Quantum bond vibrations in a C₂₆H₁₄ skeleton with seven six-membered rings

In a Su–Schrieffer–Heeger model without Coulomb terms, 26 π electrons in all, each of spin ½, move on 26 carbon atoms, bonded along 1–2–3–4–5–6–7–8–9–10–11–12–13–14–15–16–17–18–19–20–15, 1–6, 4–17, 5–22–9, 12–21–22, 13–26–25–24–23–14, 16–21. The one-electron matrix h has −t on each of the 32 bonds, and each t is the coordinate of its own untruncated oscillator, with the potential (t − 1)²/κ and the quantum ω. In units of an unstrained bond's hopping, κ = 0.4 and ω = 0.1. Enclose the ground energy E, counted from the free oscillators' zero-point energy.

Bounds are rounded outwards (lower ones down, upper ones up), and both terms of a bond's energy are rounded so as to lower it. The tables' gaps come from the printed numbers.

At t = 1, det(x + h) = (x − 1)²(x + 1)²(x²² − 30x²⁰ + 385x¹⁸ − 2779x¹⁶ + 12474x¹⁴ − 36328x¹² + 69459x¹⁰ − 86199x⁸ + 66978x⁶ − 30386x⁴ + 7069x² − 625). The occupied Hückel levels are −2.668, −2.315, −2.104, −1.903, −1.636, −1.445, −1.367, −1.207, −1.000, −1.000, −0.873, −0.641, −0.463, which before rounding give −37.243. A Lewis structure that doubles 1–2, 3–4, 5–22, 6–7, 8–9, 10–11, 12–21, 13–26, 14–23, 15–20, 16–17, 18–19, 24–25, at t = 1.4, gives E ≤ −13·2.4 = −31.2.

At any geometry the electrons' energy is at least −tr|X|, with X = h − μ, and tr|X| ≤ tr(A + XA⁻¹X)/2 for every matrix A > 0. That is quadratic in the t's, so H lies above a set of softened harmonic oscillators. For μ = 0 and a diagonal A, each atom adds −A/2. A bond gains −ct², with c the mean of 1/A on its two atoms, and its ground energy is −c/(1 − κc) + (ω/2)(√(1 − κc) − 1).
A = 2, as in McClelland's bound, gives E ≥ −26·1 − 32(0.625 + 0.0053) = −46.1696. Better, take A = 1.8 on the 14 atoms with two bonds and 2.1 on the twelve atoms with three bonds:
nine bonds of type 2–2: c = 5/9, 1 − κc = 7/9, energy −0.7143 − 0.006
ten bonds of type 2–3: c = 65/126, 1 − κc = 50/63, energy −0.65 − 0.0055
13 bonds of type 3–3: c = 10/21, 1 − κc = 17/21, energy −0.5883 − 0.0051
So E ≥ −(14·1.8 + 12·2.1)/2 − 9·0.7203 − 10·0.6555 − 13·0.5934 = −45.9519.

From above, relaxing the bonds to t = 1 + κp, with p the bond order, moves the levels to −3.25, −2.84, −2.59, −2.37, −2.02, −1.78, −1.70, −1.49, −1.25, −1.23, −1.10, −0.82, −0.61, at an elastic cost of 4.437. From the unrounded levels, that determinant gives E ≤ −41.672, and mixing in states with one phonon and one electron–hole pair gives E ≤ −41.738 (70 ms). The unrounded levels' HOMO–LUMO gap goes from 0.926 to 1.213. The tables give upper minus lower bound relative to the upper bound's gain over Hückel, here 4.495. The choice A = |X|, with μ at the Fermi level, makes the inequality exact at one geometry. At the relaxed one its diagonal is 1.60, 1.69, 1.61, 1.93, 1.92, 1.97, 1.62, 1.63, 1.95, 1.62, 1.64, 1.91, 1.93, 1.93, 1.93, 1.92, 1.93, 1.62, 1.69, 1.62, 1.91, 1.92, 1.64, 1.68, 1.68, 1.64. The first two rows are worked above, and each later bound is a separate certificate with a full matrix A.
A | E ≥ | gap
a number | −46.1696 | 99%
by number of bonds | −45.9519 | 94%
|X| with every t ≈ 1.23 | −41.947 | 4.6%
|X| at the relaxed geometry | −41.915 | 3.9%
optimized (10 ms) | −41.913 | 3.9%

At the relaxed geometry the comparison potential touches the true one and is convex, so for classical nuclei that geometry is the global minimum (to 10⁻⁶ in energy). The optimized A leaves frequencies of 0.79 to 0.91 times ω. Against the determinant it loses 0.241, 0.67% of that in the potential's minimum and 99.33% in zero-point energy, while the phonon admixture gains 0.066. Uncertified:
bonds | Hückel p | relaxed t | mean t in the lower bound
1–2 | 0.69 | 1.28 | 1.27
1–6, 11–12 | 0.58 | 1.23 | 1.23
2–3 | 0.65 | 1.26 | 1.26
3–4, 24–25 | 0.63 | 1.25 | 1.25
4–5, 9–22 | 0.54 | 1.22 | 1.22
4–17 | 0.43 | 1.16 | 1.16
5–6 | 0.53 | 1.22 | 1.22
5–22, 6–7, 8–9 | 0.51 | 1.20 | 1.20
7–8 | 0.77 | 1.32 | 1.31
9–10 | 0.56 | 1.22 | 1.22
10–11 | 0.72 | 1.29 | 1.29
12–13 | 0.44 | 1.17 | 1.17
12–21, 13–14 | 0.56 | 1.23 | 1.23
13–26, 14–23 | 0.60 | 1.24 | 1.24
14–15 | 0.43 | 1.16 | 1.17
15–16, 16–17 | 0.55 | 1.22 | 1.22
15–20 | 0.61 | 1.25 | 1.24
16–21 | 0.48 | 1.19 | 1.19
17–18 | 0.62 | 1.25 | 1.25
18–19 | 0.66 | 1.26 | 1.26
19–20 | 0.67 | 1.27 | 1.27
21–22 | 0.53 | 1.21 | 1.21
23–24, 25–26 | 0.69 | 1.28 | 1.28

one change | range of relaxed t | E ≥, relaxed A | E ≥, optimized A | E ≤ | gap
ω = 0.03 | as above | −41.746 | −41.746 | −41.693 | 1.2%
ω = 0.3 | as above | −42.399 | −42.385 | −41.850 | 12%
ω = 0.5 | as above | −42.883 | −42.845 | −41.944 | 19%
ω = 1 | as above | −44.092 | −43.954 | −42.130 | 37%
κ = 0.1 | 1.04 to 1.08 | −38.417 | −38.417 | −38.368 | 4.4%
κ = 0.2 | 1.08 to 1.16 | −39.586 | −39.585 | −39.492 | 4.1%
κ = 0.3 | 1.12 to 1.24 | −40.752 | −40.751 | −40.615 | 4.0%
κ = 1.2 | 1.43 to 1.99 | −51.165 | −51.158 | −50.718 | 3.3%
κ = 1.5 | 1.51 to 2.26 | −54.624 | −54.614 | −54.093 | 3.1%